Classical spins with pseudo-dipolar and single-ion terms on the triangular lattice, with J₁, P₂ and A

The infinite triangular lattice consists of the integer points (x, y), with metric R² = x² + xy + y². Each site has a classical unit vector S in three dimensions, and each pair of class 1 has the energy J₁ S·S′ and each pair of class 2 has the energy P₂(n·S)(n·S′). For the separation (x, y) from S to S′, n is the shortest integer vector along (x + y, −x, −y). Each site adds A(S_x + S_y + S_z)².

class | R² | example | pairs per site
1 | 1 | (0,0) to (1,0) | 3
2 | 3 | (0,0) to (1,1) | 3

Bound the ground-state energy per site, E₀, for (J₁, P₂, A) = (−2, −2, −3), (2, 2, 3), (4, −1, −3) and (−2, 1, −1).

Decimal bounds are rounded outwards (lower ones down, upper ones up). Gaps come from the printed bounds.

The Luttinger–Tisza method relaxes |S| = 1 on every site to ⟨|S|²⟩ = 1 on average. The energy is then a quadratic form in Fourier modes, so E₀ ≥ min λ(k), where λ is the lowest eigenvalue of Λ = ½ Σ M e^(ik·r), summed over the separations r, with M the matrix of a bond S·MS′ (and twice the single-ion matrix at r = 0). Here k·r = ux + vy. The nonzero upper entries are
Λ(x,x) = J₁(cos u + cos(u−v) + cos v) + P₂(cos(2u−v) + 4cos(u+v) + cos(u−2v)) + A
Λ(x,y) = −P₂(2cos(2u−v) + 2cos(u+v) − cos(u−2v)) + A
Λ(x,z) = P₂(cos(2u−v) − 2cos(u+v) − 2cos(u−2v)) + A
Λ(y,y) = J₁(cos u + cos(u−v) + cos v) + P₂(4cos(2u−v) + cos(u+v) + cos(u−2v)) + A
Λ(y,z) = −P₂(2cos(2u−v) − cos(u+v) + 2cos(u−2v)) + A
Λ(z,z) = J₁(cos u + cos(u−v) + cos v) + P₂(cos(2u−v) + cos(u+v) + 4cos(u−2v)) + A

Symmetric points of the zone, with some exact eigenvalues, are:
k₁ = (0°, 0°): 3J₁ + 3A, 3J₁ + 9P₂ (×2)
k₂ = (180°, 0°): −J₁ − 9P₂, 3P₂ − J₁, 3A − J₁
k₃ = (−120°, 120°): (6A − 3J₁)/2, (18P₂ − 3J₁)/2 (×2)

For (−2, −2, −3), the largest singular value of M is 2 in class 1 and 12 in class 2, and the single-ion term is at least −9, so term by term E₀ ≥ −3·2 − 3·12 − 9 = −51.
In floating point, λ = −24, −7, −15 at the symmetric points. The least found is −24, at k₁. A grid of N steps along each reciprocal period misses at most B(2π/N)²/8, where B sums bounds on Λ's second derivatives in those phases. With B = 168, the grids N = 8, 64, 8192 (refined only where needed, in interval arithmetic) each have the least λ = −24, and so prove E₀ ≥ −37.0, −24.21, −24.0001.
Parallel spins along (0,−1,1) have energies per site, coupling by coupling, of (−6, −18, 0) and E = −24. So −24.0001 ≤ E₀ ≤ −24. Relative to the size of the upper bound, the gaps were 113% (terms) and 0.00042% (Luttinger–Tisza, all from the grid and rounding).

For (2, 2, 3), the largest singular value of M is 2 in class 1 and 12 in class 2, and the single-ion term is at least 0, so term by term E₀ ≥ −3·2 − 3·12 = −42.
Here λ = 15, −20, 6 at the symmetric points. The least found is −20, at k₂. With B = 168, the grids N = 8, 64, 8192 each have the least λ = −20, and so prove E₀ ≥ −33.0, −20.21, −20.0001.
Collinear spins with periods (1,0), (−1,2), pointing along [1,−1,0] at (0,0); [−1,1,0] at (0,1), have energies (−2, −18, 0) and E = −20. So −20.0001 ≤ E₀ ≤ −20. The gaps were 110% (terms) and 0.00050% (Luttinger–Tisza, all from the grid and rounding).

For (4, −1, −3), the largest singular value of M is 4 in class 1 and 6 in class 2, and the single-ion term is at least −9, so term by term E₀ ≥ −3·4 − 3·6 − 9 = −39.
Here λ = 3, −13, −15 at the symmetric points. The least found is −15, at k₃. With B = 96, the grids N = 8, 64, 8192 have the least λ = −14.6569, −14.9935, −15.0000, and so prove E₀ ≥ −22.1, −15.11, −15.0001.
Coplanar spins with periods (1,1), (−1,2), pointing along [−1,0,1] at (0,0); [0,−1,−1] at (1,0); [1,1,0] at (0,1), have energies (−6, −5, −4) and E = −15. So −15.0001 ≤ E₀ ≤ −15. The gaps were 160% (terms) and 0.00067% (Luttinger–Tisza, all from the grid and rounding).

For (−2, 1, −1), the largest singular value of M is 2 in class 1 and 6 in class 2, and the single-ion term is at least −3, so term by term E₀ ≥ −3·2 − 3·6 − 3 = −27.
Here λ = −9, −7, 0 at the symmetric points. The least found is −10.3036, at k = (109.9°, 55°). With B = 88, the grids N = 8, 64, 8192 have the least λ = −9.1924, −10.2840, −10.3036, and so prove E₀ ≥ −16.0, −10.391, −10.3037. The eigenvector there is linearly polarized.
Coplanar spins, optimized in the 28-site cell with periods (−2,4), (7,0) (directions not listed), have energies (−1.131669, −8.678628, −0.00000004) and E ≤ −9.8102. So −10.3037 ≤ E₀ ≤ −9.8102. The gaps were 175% (terms) and 5.0% (Luttinger–Tisza).